Consistent marginals for the spin-(1, ½) XXZ bond-alternating chain with rhombic anisotropy

Each cell n ∈ ℤ has spins aₙ and bₙ of lengths 1 and ½ (ħ = 1), and

H = Σₙ [aˣₙbˣₙ + aʸₙbʸₙ + 0.5 aᶻₙbᶻₙ − 2 (bˣₙaˣₙ₊₁ + bʸₙaʸₙ₊₁) − bᶻₙaᶻₙ₊₁ − 0.1 [(aˣₙ)² − (aʸₙ)²]].

Bound the ground-state energy per cell, e, by requiring a cluster's density matrix to look translation invariant.

Gaps and percentages come from the printed, rounded numbers, unless stated otherwise.

On the consecutive sites a₁, b₁, a₂, b₂ (written a₁…b₂), sharing each term equally among its copies gives

K = (1/2) (aˣ₁bˣ₁ + aʸ₁bʸ₁ + aˣ₂bˣ₂ + aʸ₂bʸ₂) + (1/4) (aᶻ₁bᶻ₁ + aᶻ₂bᶻ₂) − 2 (bˣ₁aˣ₂ + bʸ₁aʸ₂) − bᶻ₁aᶻ₂ − (1/20) [(aˣ₁)² − (aʸ₁)² + (aˣ₂)² − (aʸ₂)²],

whose translates add up to H. The sectors of K begin at −1.764 for even parity of the number of steps down from all spins up and −1.8008 for odd. So e ≥ −1.8008 (bounds are verified and rounded outwards). Averaged over translations, the true state has the same reduced density matrix (marginal) on a₁b₁ and a₂b₂, and minimizing ⟨K⟩ under that condition raises the bound to −1.7832. To see what matters, each row below requires one more operator to have the same mean on all its copies in the cluster. Each was picked for its gain and simplicity, from up to 13 tried at that step.

operator | copies' means in the previous optimal density matrix | e ≥ | part of the full gain so far | lost if only this row is dropped (from unrounded values)
aˣₙbˣₙ + aʸₙbʸₙ | −0.590, −0.667 | −1.7844 | 93% | 10%
aˣₙbˣₙ | −0.359, −0.371 | −1.7839 | 96% | 6%
(aˣₙ)² | 0.845, 0.828 | −1.7832 | 100% | 4%

The multipliers of these conditions add terms that cancel between translates. Rounded, they give the certificate

K′ = 0.9 (aˣ₁bˣ₁ + aʸ₁bʸ₁) + 0.1 (aˣ₂bˣ₂ + aʸ₂bʸ₂) + 0.25 aᶻ₁bᶻ₁ + 0.25 aᶻ₂bᶻ₂ − 2 (bˣ₁aˣ₂ + bʸ₁aʸ₂) − bᶻ₁aᶻ₂ − 0.05 [(aˣ₁)² − (aʸ₁)²] − 0.05 [(aˣ₂)² − (aʸ₂)²] + 0.1 aˣ₁bˣ₁ − 0.1 aˣ₂bˣ₂ + 0.1 (aˣ₁)² − 0.1 (aˣ₂)².

The sectors of K′ begin at −1.740 for even parity and −1.7833 for odd. So e ≥ −1.7833. The last row's −1.7832 uses the multipliers before rounding, in a separate certificate.

On a₁…a₃, equal shares give −1.7564, and equal marginals on a₁b₁a₂ and a₂b₂a₃ give −1.7392.

operator | copies' means in the previous optimal density matrix | e ≥ | part of the full gain so far | lost if only this row is dropped (from unrounded values)
aˣₙbˣₙ + aʸₙbʸₙ | −0.643, −0.582 | −1.7487 | 45% | under 0.1%
(aˣₙ)² | 0.889, 0.840, 0.892 | −1.7435 | 75% | 16%
(aˣₙ)² − (aʸₙ)² | 0.170, 0.155, 0.125 | −1.7422 | 83% | 12%
bˣₙaˣₙ₊₁ + bʸₙaʸₙ₊₁ | 0.573, 0.582 | −1.7411 | 89% | 8%
bᶻₙaᶻₙ₊₁ | −0.108, −0.101 | −1.7404 | 93% | 4%
(aᶻₙ)²(aˣₙ₊₁)² | 0.376, 0.381 | −1.7402 | 94% | 1%
aˣₙbˣₙ(aˣₙ₊₁)² | −0.347, −0.351 | −1.7399 | 96% | 1%

Rounded, the multipliers of these conditions give

K″ = 0.49 (aˣ₁bˣ₁ + aʸ₁bʸ₁) + 0.51 (aˣ₂bˣ₂ + aʸ₂bʸ₂) + 0.25 aᶻ₁bᶻ₁ + 0.25 aᶻ₂bᶻ₂ − 1.43 (bˣ₁aˣ₂ + bʸ₁aʸ₂) − 0.57 (bˣ₂aˣ₃ + bʸ₂aʸ₃) − 0.69 bᶻ₁aᶻ₂ − 0.31 bᶻ₂aᶻ₃ + 0.13 [(aˣ₁)² − (aʸ₁)²] − 0.12 [(aˣ₂)² − (aʸ₂)²] − 0.11 [(aˣ₃)² − (aʸ₃)²] − 0.23 (aˣ₁)² + 0.05 (aˣ₂)² + 0.18 (aˣ₃)² − 0.09 (aᶻ₁)²(aˣ₂)² + 0.09 (aᶻ₂)²(aˣ₃)² + 0.11 aˣ₁bˣ₁(aˣ₂)² − 0.11 aˣ₂bˣ₂(aˣ₃)².

The sectors of K″ begin at −1.73994 for even parity and −1.738 for odd. So e ≥ −1.7400. The last row's −1.7399 uses the multipliers before rounding, and the full −1.7392 uses all the conditions, in separate certificates.

Matrix-product states of bond dimension χ give e ≤ −1.698 (χ = 2) and −1.705 (χ = 4 to 32). The best product state found has −1.551, so the correlation energy is about 0.154. The table's three lower bounds impose no condition, equal means for the terms of H, and equal marginals. The gap from the third to −1.705 is given relative to the correlation energy.

best cluster tried of each length | states | no condition | terms of H | marginals | gap | time
a₁b₁a₂ | 18 | −1.791 | −1.791 | −1.786 | 53% | 0.03 s
a₁…b₂ | 36 | −1.8008 | −1.7842 | −1.7832 | 51% | 0.04 s
a₁…a₃ | 108 | −1.7564 | −1.745 | −1.7392 | 22% | 0.1 s
a₁…b₃ | 216 | −1.761 | −1.729 | −1.725 | 13% | 0.4 s
b₁…b₄ | 432 | −1.782 | −1.728 | −1.723 | 12% | 3 s

Hence −1.723 ≤ e ≤ −1.705. The lower bound comes from the marginals on b₁…b₄, by a separate certificate that is not printed. On b₁…b₄, operators outside H close 22% of the gap left at −1.728.

uncertified mean | optimum on 4 spins | on 7 | trial state
aˣₙbˣₙ + aʸₙbʸₙ | −0.630 | −0.592 | −0.583
aᶻₙbᶻₙ | −0.136 | −0.111 | −0.108
bˣₙaˣₙ₊₁ + bʸₙaʸₙ₊₁ | 0.587 | 0.580 | 0.565
bᶻₙaᶻₙ₊₁ | −0.098 | −0.101 | −0.091
(aˣₙ)² − (aʸₙ)² | 0.091 | 0.163 | 0.296
aˣₙbˣₙ | −0.354 | −0.367 | −0.415
(aˣₙ)² | 0.831 | 0.856 | 0.911

The optimum has entropy under 0.01 bits on a₁…b₂ but 1.39 on a₁b₁, a drop that no translation-invariant state can have. On b₁…b₄ the drop is 1.3 bits.

With coefficient g on O = (aˣₙ)² − (aʸₙ)², equal marginals within a₁…b₃ and freshly optimized trial states with χ ≤ 16 give:

g | e ≥ | e ≤ | product state | gap | ⟨O⟩ at the optimum | in the trial state
−0.05 | −1.718 | −1.692 | −1.525 | 16% | 0.086 | 0.235
−0.1 | −1.725 | −1.705 | −1.551 | 13% | 0.166 | 0.296
−0.15 | −1.735 | −1.721 | −1.577 | 9.7% | 0.236 | 0.336
−0.2 | −1.7476 | −1.7390 | −1.6033 | 6.3% | 0.297 | 0.368
−0.3 | −1.7820 | −1.7784 | −1.6575 | 3.0% | 0.387 | 0.417